23 free fermions in a polyomino of 16 squares

· · A · B ·
C · D E F G
H I J K L ·
· M N O P ·

A to P are unit squares. Spinless fermions fill the lowest 23 levels λₙ of the continuum −∇² in their union, which has hard walls. Bound each level and the total energy. Which particle numbers close a shell?

Bounds, including those on the gaps between levels, are rounded outwards (lower ones down, upper ones up). Gaps and percentages come from the printed bounds.

With area 16, the Li–Yau bound on the sum is 2π×23²/16 ≥ 207.7. Cutting the region into rectangles, and freeing each side that isn't entirely wall, lowers every level. A rectangle's levels are π² times the sum of (half-waves/length)² along x and y:

piece | size | hard on | levels/π²
A, B | 1×1 | left, right, top | 1 + (1/2)² = 5/4; too high: 1 + (3/2)² = 13/4
CH | 1×2 | left, bottom, top | (1/2)² + (1/2)² = 1/2; (1/2)² + 1 = 5/4; too high: (1/2)² + (3/2)² = 5/2
DEF | 3×1 | left | (1/6)² + 0 = 1/36; (1/2)² + 0 = 1/4; (5/6)² + 0 = 25/36; (1/6)² + 1 = 37/36; (1/2)² + 1 = 5/4; (7/6)² + 0 = 49/36; (5/6)² + 1 = 61/36; too high: (3/2)² + 0 = 9/4
G | 1×1 | right, bottom, top | (1/2)² + 1 = 5/4; too high: (3/2)² + 1 = 13/4
IJKLMNOP | 4×2 | right, bottom | (1/8)² + (1/4)² = 5/64; (3/8)² + (1/4)² = 13/64; (5/8)² + (1/4)² = 29/64; (1/8)² + (3/4)² = 37/64; (3/8)² + (3/4)² = 45/64; (7/8)² + (1/4)² = 53/64; (5/8)² + (3/4)² = 61/64; (7/8)² + (3/4)² = 85/64; (9/8)² + (1/4)² = 85/64; (1/8)² + (5/4)² = 101/64; (3/8)² + (5/4)² = 109/64; too high: (9/8)² + (3/4)² = 117/64

Hard partitions raise every level:

piece | size | levels/π²
A, B, G | 1×1 | 1 + 1 = 2; too high: 1 + 2² = 5
CH, IM | 1×2 | 1 + (1/2)² = 5/4; 1 + 1 = 2; too high: 1 + (3/2)² = 13/4
DEFJKLNOP | 3×3 | (1/3)² + (1/3)² = 2/9; (1/3)² + (2/3)² = 5/9; (2/3)² + (1/3)² = 5/9; (2/3)² + (2/3)² = 8/9; (1/3)² + 1 = 10/9; 1 + (1/3)² = 10/9; (2/3)² + 1 = 13/9; 1 + (2/3)² = 13/9; (1/3)² + (4/3)² = 17/9; (4/3)² + (1/3)² = 17/9; 1 + 1 = 2; (2/3)² + (4/3)² = 20/9; (4/3)² + (2/3)² = 20/9; 1 + (4/3)² = 25/9; (4/3)² + 1 = 25/9; (1/3)² + (5/3)² = 26/9; (5/3)² + (1/3)² = 26/9; too high: (2/3)² + (5/3)² = 29/9

Crouzeix–Raviart levels μₙ on triangles of diameter at most h give 1/λₙ ≤ 1/μₙ + (0.1893h)² (Liu). This proves λ₂₅ ≥ 26.5, which lets the Lehmann–Goerisch method turn 24 piecewise polynomial Ritz functions into lower bounds. Level by level, there are four lower bounds and two upper ones:

n | ≥ cut | ≥ enclosing 6×4 box | ≥ Liu | ≥ Lehmann | ≤ Ritz | ≤ partitioned
1 | 0.27 | 0.89 | 1.87 | 1.8847 | 1.8848 | 2.20
2 | 0.77 | 1.71 | 3.83 | 3.8726 | 3.8727 | 5.49
3 | 2.00 | 2.74 | 5.13 | 5.1786 | 5.1787 | 5.49
4 | 2.46 | 3.08 | 5.91 | 5.9938 | 5.9939 | 8.78
5 | 4.47 | 3.56 | 7.68 | 7.7984 | 7.7985 | 10.97
6 | 4.93 | 4.93 | 9.19 | 9.3231 | 9.3233 | 10.97
7 | 5.70 | 5.00 | 9.48 | 9.6449 | 9.6451 | 12.34
8 | 6.85 | 5.82 | 9.99 | 10.1218 | 10.1219 | 12.34
9 | 6.93 | 6.64 | 11.44 | 11.5956 | 11.5958 | 14.26
10 | 8.17 | 6.85 | 12.33 | 12.5062 | 12.5063 | 14.26
11 | 9.40 | 7.47 | 13.00 | 13.1929 | 13.1930 | 18.65
12 | 10.14 | 8.01 | 14.15 | 14.4033 | 14.4035 | 18.65
13 | 12.33 | 9.32 | 15.25 | 15.4836 | 15.4838 | 19.74
14 | 12.33 | 9.93 | 15.42 | 15.6707 | 15.6709 | 19.74
15 | 12.33 | 10.14 | 16.22 | 16.4926 | 16.4928 | 19.74
16 | 12.33 | 10.48 | 17.78 | 18.0755 | 18.0759 | 19.74
17 | 12.33 | 10.96 | 18.37 | 18.6668 | 18.6674 | 19.74
18 | 13.10 | 12.33 | 19.35 | 19.7391 | 19.7393 | 19.74
19 | 13.10 | 12.33 | 19.92 | 20.3389 | 20.3396 | 21.94
20 | 13.43 | 12.40 | 20.52 | 20.9291 | 20.9299 | 21.94
21 | 15.57 | 14.05 | 22.35 | 22.8389 | 22.8419 | 27.42
22 | 16.72 | 14.25 | 23.43 | 23.9831 | 23.9888 | 27.42
23 | 16.80 | 15.42 | 24.18 | 24.7925 | 24.7993 | 28.52

Below, bracketing sums the cut and partitioned columns, and the finer Liu row and the last row sum theirs. The other rows are separate runs. Rows with a polynomial degree use Lehmann–Goerisch and Ritz, on meshes that are plain or graded towards the re-entrant corners. Liu's totals are compared with the last upper bound.

method | size | total ≥ | total ≤ | gap/upper | time
bracketing | 6 and 6 pieces | 212 | 381 | 44% | –
Liu, h = 0.50 | 360 edges | 255.1 | – | 21% | 60 ms
Liu, h = 0.13 | 6048 edges | 316.7 | – | 1.8% | 1.0 s
degree 2 | 105 functions | no bound, as Ritz value 24 is 30.44 | 357.3 | – | 8 ms
degree 3 | 253 functions | 300 | 326 | 8.0% | 30 ms
degree 3, graded | 967 functions | 312 | 324 | 3.7% | 0.1 s
degree 5, graded | 4801 functions | 322.526 | 322.548 | 0.0068% | 0.7 s

With λ₂₄ ≥ 25.7484, the lower bounds' mean spacing is 1.04. The widest proved gaps follow one particle (at least 1.98, or 1.9 spacings), 20 particles (at least 1.90, or 1.8 spacings) and four particles (at least 1.80, or 1.7 spacings). Even the narrowest, after 13 particles, is at least 0.18, so all 23 levels are simple.